A wire network of five cells at flux 1/5 per square

· 1 2 2 · ·
3 3 3 3 3 ·
3 3 3 3 3 4
5 · · · · ·

Equal digits mark the unit squares of one cell, and thin wires follow the cells' outlines. With f = 1/5 flux quanta per square, bound the lowest eigenvalue λ of (−i d/ds − a)², where a is the vector potential along a wire and junctions are Kirchhoff. In a superconductor, λ sets the Little–Parks shift of Tc.

Bounds are rounded outwards (lower ones down, upper ones up). Percentages come from the printed bounds.

From the picture's lower left corner, the junctions are at A(2, 4), B(1, 3), C(2, 3), D(4, 3), E(5, 2), F(0, 1), G(1, 1), H(5, 1). A ring of length P whose flux is δ from an integer costs at least (2πδ/P)². Share out each wire's kinetic energy among rings:

cells enclosed | wires | P | flux | level | share | share×level ≥
1 | AB AC BC | 4 | 1/5 | π²/100 | 1/2 | 0.0493
2 | AC AD CD | 6 | 2/5 | 4π²/225 | 1/2 | 0.0877
4 | EH EH′ | 4 | 1/5 | π²/100 | 1/2 | 0.0493
5 | FG FG′ | 4 | 1/5 | π²/100 | 1/2 | 0.0493
1, 2, 3 | AB AD BF DE EH FG GH | 16 | 13/5 | π²/400 | 1/2 | 0.0123
3, 4, 5 | BC BF CD DE EH′ FG′ GH | 18 | 12/5 | 4π²/2025 | 1/2 | 0.0097

No wire's shares may exceed 1 in all, and each wire collects share×level from every ring through it. The phase θ is for later.

wire | cells beside it | ℓ | θ = 2πf∫x dy | share used | cost per probability
AB | 1 | 2 | −2π/5 | 1 | 0.0493 + 0.0123 = 0.0616
AC | 1, 2 | 1 | −4π/5 | 1 | 0.0493 + 0.0877 = 0.1370
AD | 2 | 3 | −8π/5 | 1 | 0.0877 + 0.0123 = 0.1000
BC | 1, 3 | 1 | 0 | 1 | 0.0493 + 0.0097 = 0.0590
BF | 3 | 3 | 0 | 1 | 0.0123 + 0.0097 = 0.0220
CD | 2, 3 | 2 | 0 | 1 | 0.0877 + 0.0097 = 0.0974
DE | 3 | 2 | −2π | 1 | 0.0123 + 0.0097 = 0.0220
EH | 3, 4 | 1 | −2π | 1 | 0.0493 + 0.0123 = 0.0616
EH′ | 4 | 3 | −12π/5 | 1 | 0.0493 + 0.0097 = 0.0590
FG | 3, 5 | 1 | 0 | 1 | 0.0493 + 0.0123 = 0.0616
FG′ | 5 | 3 | 2π/5 | 1 | 0.0493 + 0.0097 = 0.0590
GH | 3 | 4 | 0 | 1 | 0.0123 + 0.0097 = 0.0220

The cheapest wire bounds the whole, so λ ≥ 0.0220, set by BF, DE and GH. From above, London's trial state has constant modulus. If its phase winds (0, 0, 2, 0, 0) times around the cells, its loop currents 2πj obey Kirchhoff's equations, with lengths as resistances and winding − flux as the source:

4j₁ − j₂ − j₃ = −1/5
−j₁ + 6j₂ − 2j₃ = −2/5
−j₁ − 2j₂ + 14j₃ − j₄ − j₅ = 2 − 2
−j₃ + 4j₄ = −1/5
−j₃ + 4j₅ = −1/5

Thus j ≈ (−0.07873, −0.08858, −0.02636, −0.05659, −0.05659), and Σj×(right side) ≈ 0.07381. Times 4π², over the total length 26, this gives λ ≤ 0.1121. The windings (0, 1, 2, 0, 0) give the next-lowest value, 0.1260.

Solving on each wire gives an exact count. The levels below k² number Σ⌊kℓ/π⌋ plus the negative pivots of the Hermitian matrix with diagonal Σ cot kℓ and off-diagonals −Σexp(iθ)/sin kℓ.

Here every kℓ is below π, so only the pivots count.

k | pivots, A to H | count
0.2765 | 6.06, 5.46, 3.28, 3.51, 5.03, 4.68, 1.02, 0.00071 | 0
0.2766 | 6.06, 5.46, 3.27, 3.51, 5.02, 4.67, 1.02, −0.0029 | 1

The count gives 0.076452 ≤ λ ≤ 0.076508. The rings reach 29% of that upper bound, and London's exceeds it by 47%.

The three methods at this and other fields:

flux f | rings' bound, best shares | λ | London's bound | windings
1/12 | 0.00601 | 0.0164 to 0.0165 | 0.0174 | (0, 0, 1, 0, 0)
1/6 | 0.0240 | 0.0569 to 0.0570 | 0.0693 | (0, 0, 2, 0, 0)
1/5 | 0.0236 | 0.076452 to 0.076508 | 0.113 | (0, 0, 2, 0, 0)
1/4 | 0.0426 | 0.107 to 0.108 | 0.151 | (0, 1, 3, 0, 0)
1/3 | 0.0211 | 0.151 to 0.152 | 0.172 | (0, 1, 3, 0, 0)
5/12 | 0.0267 | 0.154 to 0.155 | 0.225 | (0, 1, 4, 0, 0)
1/2 | 0.0385 | 0.159 to 0.160 | 0.290 | (0, 1, 5, 1, 1)